Second-order bounds on the number of promoted electrons in benzonitrile

Benzonitrile, C₇H₅N, is the planar ring C(CN)–CH–CH–CH–CH–CH, numbered 1 to 6 in that order, with C7–N8 on C1. The ring atoms lie on a circle in the yz plane, with z pointing from its centre to C1 and numbers increasing from +z towards +y, and outside bonds are radial. Its bonds, and their symmetric copies, are C1–C2 = 1.41, C2–C3 = 1.40, C3–C4 = 1.40, C1–C7 = 1.44, C7–N8 = 1.16 and C–H = 1.09 Å. Ĥ is the Coulomb Hamiltonian of 8 π electrons (46 more are frozen) in 8 orbitals: π₁² π₂² π₃² π₄² of Hartree–Fock (RHF) in cc-pVDZ, and the 4 virtual π combinations closest to the STO-3G space. Its rounded integrals define a finite-basis problem, not the continuum one. Energies are in Eh, with totals counted from E(RHF) = −322.461 Eh. The Fock levels are π₁ −0.548 (24% on C1), π₂ −0.478 (34% on N8), π₃ −0.362, π₄ −0.355 (29% on C1), π₅ 0.165 (26% on C4), π₆ 0.212, π₇ 0.349 (31% on C7) and π₈ 0.465 (23% on C1). Percentages are uncertified weights of orbitals on atoms and, below, of vectors in excitations i → a of the RHF determinant (only the largest are listed).

ψ is the lowest of 924 ¹A₁ states (in C₂v), and A is the number of promoted electrons, the total occupation of the orbitals that RHF leaves empty. Operators are projected on these states. Enclose ⟨A⟩ in ψ with a width quadratic in the error of the trial states φ: configuration interaction truncated by excitation rank. A sharp floor under the second level may be used. Bounds are rounded outwards. Widths are taken from the printed bounds; other table entries, intermediate steps and diagnostics use unrounded values.

As exceptions, shares of the width and ratios quoted in the text come from the printed numbers. The bound s on the sine of φ's angle to ψ is rounded up.

The one-electron matrix of A has the rounded eigenvalues 0 (×4), 1 (×4). Filling the unrounded ones from either end with 4 pairs gives A₋ = 0 ≤ A ≤ A₊ = 8. The second ¹A₁ level (20% π₂ → π₅), rounded down, is β = 0.257. A verified Cholesky factorization of Ĥ − β plus a rank-one term proves that only ψ lies below it (this step needs the whole matrix, and is not timed below). Let E and a be the means in φ, r = (Ĥ − E)φ, σ = ‖r‖ and f = (A − a)φ. By Temple and Eckart, the sine of φ's angle to ψ is at most s = σ/√(σ² + (β − E)²).

For x ⊥ φ, subtracting [Ĥ, |x⟩⟨φ| − |φ⟩⟨x|] from A leaves ⟨A⟩ unchanged since ψ is an eigenstate (the hypervirial theorem). In φ, the mean becomes a′ = a − 2⟨r, x⟩ and the spread ρ = ‖f − Kx‖, where K is Ĥ − E projected off φ. Splitting ψ along and across φ then puts ⟨A⟩ between a′ ∓ 2sρ + s²(A∓ − a′ ∓ 2σ‖x‖), and solving Kx ≈ f removes the term linear in s.

CISDTQ5 has E = −0.0928 and σ = 0.01964, so s = 0.01964/√(0.01964² + 0.3498²) ≈ 0.0561. It has a = 0.2476, ‖f‖ = 0.6869 and ⟨r, f⟩ = 0. On f, K has mean 0.75465 and root mean square 0.80321, so the best multiple is x = (0.75465/0.80321²) f = 1.17 f, with ρ = 0.6869×√(1 − (0.75465/0.80321)²) ≈ 0.235. With x minimizing ρ among m vectors f, Kf, …:
m | ms | ρ | ‖x‖ | a′ | 2sρ | lower | upper
0 | – | 0.687 | 0 | 0.2476 | 0.0770 | 0.16 | 0.35
1 | 2 | 0.235 | 0.804 | 0.2476 | 0.0264 | 0.220 | 0.299
2 | 5 | 0.135 | 0.945 | 0.2500 | 0.0151 | 0.234 | 0.290
4 | 8 | 0.0303 | 1.06 | 0.2492 | 0.00339 | 0.244 | 0.278
8 | 12 | 0.00341 | 1.07 | 0.2492 | 0.000382 | 0.247 | 0.275
16 | 16 | 2.06×10⁻⁵ | 1.07 | 0.2492 | 2.30×10⁻⁶ | 0.248 | 0.274

At m = 8 the bounds are 0.2492 − 0.000382 − 0.00314×(0.249 + 0.042) and 0.2492 + 0.000382 + 0.00314×(7.751 + 0.042). The two terms in ρ are then 2.7% of the width, against 81% at m = 0. The last x is 20% π₃ π₄ → π₅ π₆, 15% π₄² → π₅² and 13% π₃² → π₆², and its largest contributions to a′ − a are 0.00021 (π₂² π₃² π₄² → π₅² π₆² π₇²), 0.00018 (π₁ π₂² π₃ π₄² → π₅² π₆ π₇² π₈) and 0.00017 (π₁ π₂ π₃² π₄² → π₅² π₆² π₇ π₈).

Diagonalization gives 0.24964, from which these errors are counted. Each row uses the first m within 15% of its best width, and the last column divides its width by 0.250, the distance from RHF's 0 to the uncertified true 0.250 (A₋ or A₊ marks a bound no better than that):
φ | dimension | σ | s | error of a | of the last a′ | width at m = 0 | m used | lower | upper | relative width
RHF | 1 | 0.274 | 0.730 | −0.25 | −0.25 | 4.3 | 0 | A₋ | 4.3 | 17
CISD | 87 | 0.104 | 0.290 | −0.056 | −0.022 | 1.2 | 4 | 0.17 | 0.92 | 3.0
CISDT | 299 | 0.0985 | 0.276 | −0.048 | −0.018 | 1.2 | 4 | 0.18 | 0.86 | 2.7
CISDTQ | 625 | 0.0226 | 0.0646 | −0.0027 | −0.00056 | 0.22 | 8 | 0.247 | 0.282 | 0.14
CISDTQ5 | 837 | 0.0196 | 0.0561 | −0.0020 | −0.00040 | 0.19 | 8 | 0.247 | 0.275 | 0.11
CISDTQ56 | 913 | 0.00201 | 0.00574 | −2.0×10⁻⁵ | −2.7×10⁻⁶ | 0.017 | 16 | 0.24962 | 0.24989 | 0.0011

For RHF the commutator gains less than 15%. From CISD to CISDTQ56, s falls 51-fold, the plain width 71-fold and the corrected one 2800-fold. Every other configuration has A ≥ 1, so the RHF determinant has a weight of at least 0.75011 in ψ. The largest changes of occupation from RHF are π₂ −0.052, π₃ −0.078, π₄ −0.083, π₅ +0.089 and π₆ +0.079 (uncertified).